Adding strictly correlated electrons to 7 sites of a square lattice

A finite lattice model has any number of electrons, at most one per site. The sites are A (0,0), B (1,0), C (4,0), D (5,0), E (6,0), F (6,1), G (7,1):

  A B     C D E
              F G

The Coulomb pair energy 60/r is rounded to w = 60, 42, 30, 27, 20, 19, 15, 12, 12, 10, 10, 8 at squared distances r² = 1, 2, 4, 5, 9, 10, 16, 25, 26, 36, 37, 50. For 0 ≤ x ≤ 1 the mean occupations are ρ = A 0.4, B 0.5, C 0.6, D x, E 0.7, F 0.4, G x. A plan is a mixture of configurations (lists of occupied sites) with these means, and V(x) is the least mean repulsion of any plan.

The pair energies are
   B  C  D  E  F  G
A 60 15 12 10 10  8
B    20 15 12 12 10
C       60 30 27 19
D          60 42 27
E             60 42
F                60

Lower bounds. For a potential u on the sites, let c be the least of repulsion minus summed u over the 128 configurations. Averaging over a plan gives V(x) ≥ c + Σ u_i ρ_i(x), a line of slope u_D + u_G. Each u below is optimal at the stated x, and a configuration that attains c is in brackets.
1. At x = 0, u = (25, 32, 50, 60, 75, 72, 52) has c = 55 − 150 = −95 (ACE) and Σuρ = 137.3 + 112x, so V ≥ 42.3 + 112x.
2. At x = 1, u = (45, 57, 129, 177, 177, 174, 139) has c = 283 − 667 = −384 (ACDEG) and Σuρ = 317.4 + 316x, so V ≥ −66.6 + 316x.
3. Lines 1 and 2 cross at x ≈ 0.53, where u = (37, 46, 106, 139, 125, 107, 79) has c = 166 − 389 = −223 (ACDF) and Σuρ = 231.7 + 218x, so V ≥ 8.7 + 218x.
4. Lines 1 and 3 cross at x ≈ 0.32, where u = (33, 40, 73, 98, 113, 95, 69) has c = 124 − 288 = −164 (ACEG) and Σuρ = 194.1 + 167x, so V ≥ 30.1 + 167x.
5. Lines 2 and 3 cross at x ≈ 0.77, where u = (45, 54, 126, 159, 145, 142, 114) has c = 283 − 589 = −306 (ACDEG) and Σuρ = 278.9 + 273x, so V ≥ −27.1 + 273x.
6. Lines 1 and 4 cross at x ≈ 0.22, where u = (33, 40, 67, 77, 92, 89, 69) has c = 124 − 261 = −137 (ACEG) and Σuρ = 173.4 + 146x, so V ≥ 36.4 + 146x.
7. Lines 3 and 4 cross at x ≈ 0.42, where u = (35, 44, 104, 129, 117, 99, 71) has c = 152 − 355 = −203 (ACEF) and Σuρ = 219.9 + 200x, so V ≥ 16.9 + 200x.
8. Lines 3 and 5 cross at x ≈ 0.65, where u = (37, 46, 115, 148, 134, 134, 106) has c = 166 − 434 = −268 (ACDF) and Σuρ = 254.2 + 254x, so V ≥ −13.8 + 254x.
9. Lines 2 and 5 cross at x ≈ 0.92, where u = (45, 57, 129, 169, 169, 166, 131) has c = 283 − 643 = −360 (ACDEG) and Σuρ = 308.6 + 300x, so V ≥ −51.4 + 300x.
10. Lines 1 and 6 cross at x ≈ 0.17, where u = (25, 32, 59, 69, 84, 81, 61) has c = 55 − 168 = −113 (ACE) and Σuρ = 152.6 + 130x, so V ≥ 39.6 + 130x.
11. Lines 3 and 7 cross at x ≈ 0.46, where u = (35, 44, 104, 137, 125, 107, 79) has c = 152 − 371 = −219 (ACEF) and Σuρ = 228.7 + 216x, so V ≥ 9.7 + 216x.
12. Lines 3 and 8 cross at x ≈ 0.63, where u = (37, 46, 106, 139, 125, 125, 97) has c = 166 − 407 = −241 (ACDF) and Σuρ = 238.9 + 236x, so V ≥ −2.1 + 236x.

Upper bounds. At both ends, and wherever the highest line changes, a plan attains it:
x = 0: 0.3 ACF + 0.3 BE + 0.1 ACE + 0.1 BCE + 0.1 BEF + 0.1 CE costs 0.3·52 + 0.3·12 + 0.1·55 + 0.1·62 + 0.1·84 + 0.1·30 = 42.3.
Lines 1 and 10, x = 2.7/18 = 0.15: 0.25 ACE + 0.15 ACF + 0.15 BDF + 0.15 BEG + 0.1 BCE + 0.1 BEF + 0.1 CE costs 0.25·55 + 0.15·52 + 0.15·69 + 0.15·64 + 0.1·62 + 0.1·84 + 0.1·30 = 59.1.
Lines 10 and 6, x = 3.2/16 = 0.2: 0.3 ACE + 0.2 BDF + 0.1 ACF + 0.1 BCE + 0.1 BEF + 0.1 BEG + 0.1 CEG costs 0.3·55 + 0.2·69 + 0.1·52 + 0.1·62 + 0.1·84 + 0.1·64 + 0.1·91 = 65.6.
Lines 6 and 4, x = 6.3/21 = 0.3: 0.3 BDF + 0.2 ACE + 0.2 ACEG + 0.1 BCE + 0.1 BEF + 0.1 CEG costs 0.3·69 + 0.2·55 + 0.2·124 + 0.1·62 + 0.1·84 + 0.1·91 = 80.2.
Lines 4 and 7, x = 13.2/33 = 0.4: 0.4 ACEG + 0.3 BDF + 0.1 BCE + 0.1 BDE + 0.1 CEF costs 0.4·124 + 0.3·69 + 0.1·62 + 0.1·87 + 0.1·117 = 96.9.
Lines 7 and 11, x = 7.2/16 = 0.45: 0.4 ACEG + 0.25 BDF + 0.15 BDE + 0.05 BCEF + 0.05 BCEG + 0.05 CDF + 0.05 CEF costs 0.4·124 + 0.25·69 + 0.15·87 + 0.05·161 + 0.05·133 + 0.05·129 + 0.05·117 = 106.9.
Lines 11 and 3, x = 1/2 = 0.5: 0.4 ACEG + 0.2 BDF + 0.1 BCEF + 0.1 BDE + 0.1 BDEG + 0.1 CDF costs 0.4·124 + 0.2·69 + 0.1·161 + 0.1·87 + 0.1·166 + 0.1·129 = 117.7.
Lines 3 and 12, x = 10.8/18 = 0.6: 0.3 ACEG + 0.3 BDEG + 0.1 ACDF + 0.1 BCEF + 0.1 BDF + 0.1 CDF costs 0.3·124 + 0.3·166 + 0.1·166 + 0.1·161 + 0.1·69 + 0.1·129 = 139.5.
Lines 12 and 8, x = 11.7/18 = 0.65: 0.35 BDEG + 0.25 ACEG + 0.15 ACDF + 0.1 BCEF + 0.1 CDF + 0.05 BDFG costs 0.35·166 + 0.25·124 + 0.15·166 + 0.1·161 + 0.1·129 + 0.05·166 = 151.3.
Lines 8 and 5, x = 13.3/19 = 0.7: 0.4 BDEG + 0.2 ACDF + 0.2 ACEG + 0.1 BCEF + 0.1 CDFG costs 0.4·166 + 0.2·166 + 0.2·124 + 0.1·161 + 0.1·235 = 164.
Lines 5 and 9, x = 24.3/27 = 0.9: 0.4 BDEG + 0.3 ACDFG + 0.1 ACDEG + 0.1 BCEF + 0.1 CDEG costs 0.4·166 + 0.3·280 + 0.1·283 + 0.1·161 + 0.1·238 = 218.6.
Lines 9 and 2, x = 15.2/16 = 0.95: 0.35 BDEG + 0.3 ACDFG + 0.1 ACDEG + 0.1 CDEG + 0.05 BCDEG + 0.05 BCEFG + 0.05 BDEF costs 0.35·166 + 0.3·280 + 0.1·283 + 0.1·238 + 0.05·295 + 0.05·292 + 0.05·201 = 233.6.
x = 1: 0.3 ACDFG + 0.3 BDEG + 0.1 ACDEG + 0.1 BCDEG + 0.1 BDEFG + 0.1 CDEG costs 0.3·280 + 0.3·166 + 0.1·283 + 0.1·295 + 0.1·340 + 0.1·238 = 249.4.
Mixing neighbouring plans attains it in between, so V is exact throughout. Its greatest sag below its end-to-end chord is 28.6, and relative to that the largest gap was 80% with 2 lines, 23% with 3 or 4, 5.7% with 5, 3.3% with 6 or 7, 1.8% with 8 and 1.6% with 9 to 11.

At a kink two potentials are optimal, so their difference stops a combination of counts n from fluctuating:
x | slope | in every optimal plan
0.15 | 112 → 130 | n(CDEFG) = 2
0.2 | 130 → 146 | n(ABCDEFG) = 3
0.3 | 146 → 167 | 7n(DE) + 2n(CF) = 9
0.4 | 167 → 200 | 31n(CD) + 4n(BEF) + 2n(AG) = 39, and also n(CD) = 1
0.45 | 200 → 216 | n(DEFG) = 2
0.5 | 216 → 218 | n(ABCD) = 2
0.6 | 218 → 236 | n(FG) = 1
0.65 | 236 → 254 | n(CDEFG) = 3
0.7 | 254 → 273 | 11n(CDE) + 8n(ABFG) = 38
0.9 | 273 → 300 | 24n(EF) + 17n(G) + 10n(D) + 3n(BC) = 54, and also n(BCD) = 2
0.95 | 300 → 316 | n(DEFG) = 3
For any bias b between 167 and 200, V(x) − bx is least at x = 0.4. Of the slope's overall rise of 204, the kinks where the total number is sharp carry 16 at x = 0.2 (three electrons) and 19 at x = 0.7 (four electrons).